Model of an ion on a combination sideband and a blue sideband: lowest level of a sector

A doublet (σz = ±1, σ₊ = σ₋† = |↑⟩⟨↓|) couples to untruncated oscillators a and b. In units of a's quantum,
H = a†a + 0.75b†b + 0.1σz + 0.1(abσ₊ + a†b†σ₋) + 0.6(a†σ₊ + aσ₋).
Enclose the lowest energy E among the states that H connects to |0,0,↓⟩ (no quanta in a, none in b).

Bounds are rounded outwards (lower ones down, upper ones up). Gaps, misses and percentage errors come from the printed numbers.

abσ₊ annihilates |0,0,↓⟩, and a†σ₊ and a†b†σ₋ alternately generate |0,0,↓⟩, |1,0,↑⟩, |2,1,↓⟩, |3,1,↑⟩, |4,2,↓⟩, …. In this chain d(n) = ⟨n|H|n⟩ and β(n) = ⟨n−1|H|n⟩², counting sites from 0.
|2j,j,↓⟩: d(2j) = 2j + 0.75j − 0.1 = 2.75j − 0.1, β(2j) = 0.01j(2j).
|2j+1,j,↑⟩: d(2j+1) = (2j+1) + 0.75j + 0.1 = 2.75j + 1.1, β(2j+1) = 0.36(2j+1).
Thus d = −0.1, 1.1, 2.65, 3.85, 5.4, 6.6, 8.15, 9.35, … and β = 0, 0.36, 0.02, 1.08, 0.08, 1.8, 0.18, 2.52, ….

For any weight q > 0, a link can lower the energy by at most qψ(n)² + (β/q)ψ(n−1)², by a completed square. So H ≥ diag R, with R(n) = d(n) − q(n) − β(n+1)/q(n+1) and q(0) = 0. The weights q(2j) = 1.25(2j) and q(2j+1) = 1.25(2j+1) give
R(2j) = 2.75j − 0.1 − 1.25(2j) − 0.288 = 0.25j − 0.388,
R(2j+1) = 2.75j + 1.1 − 1.25(2j+1) − 0.008(j+1) = 0.242j − 0.158.
So R = −0.388, −0.158, −0.138, 0.084, 0.112, … and E ≥ R(0) = −0.388.

Now keep sites 0 to 3 exact. Beyond site 3, R(n) ≥ R(4) = 0.112 ≥ x = −0.3497, so there the pivots of H − x, eliminated inwards by p(n) = d(n) − x − β(n+1)/p(n+1), are at least q(n). From q(4) = 5, rounding down:
p(3): 4.1997 − 0.08/5 → 4.1837
p(2): 2.9997 − 1.08/4.1837 → 2.7415
p(1): 1.4497 − 0.02/2.7415 → 1.4424
p(0): 0.2497 − 0.36/1.4424 → 0.0001
All are positive, so E ≥ −0.3497. The state ψ = (200, −83, 4, −1) has Σψ² = 46906 and Σdψ² = −4000 + 7577.9 + 42.4 + 3.85 = 3624.15, and the links subtract 2(16600√0.36 + 332√0.02 + 4√1.08) ≥ 20022.2, so ⟨H⟩ ≤ (3624.15 − 20022.2)/46906 ≤ −0.3495.

The coupling lowers the level by S = d(0) − E ≈ 0.250. Each row is a separate certificate, whose pivots keep more digits than the worked ones.
last site kept | lower (pivots) | upper (chain cut there) | gap/S | time
1 | −0.3498 | −0.3485 | 0.0052 | 2 ms
2 | −0.34962 | −0.34950 | 4.8e-4 | 4 ms
3 | −0.34960046 | −0.34960007 | 1.6e-6 | 3 ms
4 | −0.349600425 | −0.349600407 | 7.2e-8 | 4 ms

The bound −0.388 misses by 15% of S, of which 89% is ⟨R⟩ − R(0) and 11% the dropped squares. Uncertified, ⟨a†a⟩ ≈ 0.148, ⟨b†b⟩ ≈ 4.17e-4 and ⟨σz⟩ ≈ −0.705.

Second-order perturbation theory about site 0 gives −0.1 − 0.36/1.2 ≈ −0.4000, which is too low by 20% of S. Fourth order adds (0.36/1.2²)(0.36/1.2 − 0.02/2.75) ≈ 0.0732, and the sum, −0.3268, is too high by 9.1% of S.

With the couplings scaled by λ, new round weights, and the miss and S taken from each row's upper bound:
λ | bound from the least R | E | its miss/S
0.25 | −0.118750 | [−0.118473, −0.118472] | 1.5%
0.5 | −0.17200 | [−0.17092, −0.17091] | 1.5%
1.5 | −0.748 | [−0.586, −0.585] | 34%
2 | −1.252 | [−0.851, −0.850] | 54%
3 | −2.70 | [−1.43, −1.42] | 97%